Stretching zero-point energy of bromomethane

Consider the 4 bonds of bromomethane (SMILES CBr), leaving out all other motion: 1 is C–Br (1.953 Å, a = 1.55 Å⁻¹); 2, 3 and 4 are C–H (1.096 Å, a = 1.94 Å⁻¹). With Δrᵢ a bond's extension and aᵢ its Morse parameter, let xᵢ = aᵢΔrᵢ ∈ ℝ, pᵢ = −i∂/∂xᵢ and yᵢ = 1 − exp(−xᵢ). Wilson's kinetic matrix and B3LYP/def2-SVP force constants, rounded and without couplings under 0.4%, give symmetric matrices g and f. In cm⁻¹, H = p·gp + y·fy, with

p·gp = 3.89p₁² + 68.2(p₂² + p₃² + p₄²) − 2.6(p₁p₂ + p₁p₃ + p₁p₄) − 3.7(p₂p₃ + p₂p₄ + p₃p₄),
y·fy = 29500y₁² + 36700(y₂² + y₃² + y₄²) + 650(y₁y₂ + y₁y₃ + y₁y₄).

Bound its lowest eigenvalue E. All claims are about this model, not about experiment.

Bounds, including any figure marked "at least", are rounded outwards (lower ones down, upper ones up); within lower bounds, ε and d·η/2 are rounded up, and the bonds' energies down, while the full N is shrunk slightly. The percentages below come from the printed numbers.

Uncoupled, each bond would be a Morse oscillator with energy √(gᵢᵢfᵢᵢ) − gᵢᵢ/4, in all 337.783 + 3·1565.018 = 5032.837. Since |2gᵢⱼpᵢpⱼ| ≤ ε(gᵢᵢpᵢ² + gⱼⱼpⱼ²) for ε = |gᵢⱼ|/√(gᵢᵢgⱼⱼ), and likewise for f, paying for the cross terms leaves the shares (0.76, 0.864, 0.864, 0.864) of the gᵢᵢ and (0.97, 0.99, 0.99, 0.99) of the fᵢᵢ. So E ≥ 290.11 + 3·1448.45 = 4635.46, and with one quantum in bond 1 the next level is at least 5211.26.

Completing a square with any vector field F(x) gives p·gp ≥ div F − F·g⁻¹F. Take F = N(y − η) for a matrix N with diagonal d, so that div F = Σdᵢ(1 − yᵢ), and put η = f⁻¹d/2. What remains is a quadratic form, and

E ≥ tr N − d·η/2 whenever f − Nᵀg⁻¹N ⪰ 0.

For N = diag(260.4, 1506.5, 1506.5, 1506.5) that matrix has the pivots 11700, 2870, 2150, 10.3, and E ≥ 4779.9 − 46.80. The choice N = √(gf) makes the matrix vanish. Its trace is half the sum of the harmonic frequencies 670.6, 3077.0, 3206.8, 3206.8, which before their rounding is at least 5080.536. It has d = (335.85, 1581.56, 1581.56, 1581.56) and η = (0.00498, 0.0215, 0.0215, 0.0215), whose unrounded values give d·η/2 ≤ 51.850. A rounded version that passes the test exactly is N = [335.85, −24.79, −24.79, −24.79; −9.28, 1581.55, −21.82, −21.82; −9.28, −21.82, 1581.55, −21.82; −9.28, −21.82, −21.82, 1581.55], which gives 5028.651.

From above, take the product of exp(−bᵢ(1 − mᵢ)xᵢ + bᵢyᵢ), with b = (87.08, 23.2, 23.2, 23.2) and means ⟨y⟩ = m = (0.00503, 0.0215, 0.0215, 0.0215). Its energy is 2490.85 (kinetic) + 2490.36 (variances) + 51.85 (m·fm). Ritz's method multiplies it by polynomials in y. Each distance below is to the best opposite bound, 5028.70258 or 5028.70292, relative to the anharmonic correction 51.850.

method | bound | distance | time
N diagonal | ≥ 4733.10 | 570% | 30 ms
N full (16 entries) | ≥ 5028.686 | 0.033% | 4 ms
degree 0 (1 function) | ≤ 5033.1 | 8.5% | 30 ms
degree 2 (15 functions) | ≤ 5028.787 | 0.16% | 30 ms
degree 4 (70 functions) | ≤ 5028.70352 | 0.0018% | 30 ms
degree 6 (210 functions) | ≤ 5028.70292 | 0.00066% | 50 ms

Temple's inequality, with the variance 0.06044 at degree 6 and the next level's bound 5211.26, gives E ≥ 5028.70258. That beats the full N. So 5028.70258 ≤ E ≤ 5028.70292 for bromomethane, and the uncoupled value is too high by at least 4.1.

Forcing some entries of N to zero, and maximizing its trace again, shows what the 2 kinds of pair with the largest |NᵢⱼNⱼᵢ| are worth; the loss is the fall in the lower bound. Couplings are relative to the geometric mean of the diagonal, and the correlation of the y's is the Ritz state's.

pairs | bonds | in g | in f | correlation | loss
(2,3) (2,4) (3,4) | C–H, C–H | −0.027 | 0 | −0.014 | 130
(1,2) (1,3) (1,4) | C–Br, C–H | −0.080 | 0.010 | −0.035 | 92

For other masses, recalculate the full N, and the Ritz value at degree 6 with b and m adapted to the new g. A deuteron on bond 2 makes g₂₂ = 36.75 and 4614.664 ≤ E ≤ 4614.685.

Gaps and ratios use the printed bounds unless stated. Intermediate decimals and uncertified values are each rounded from full precision. The final lower bound is from Temple's inequality. The rounded N that is printed proves less.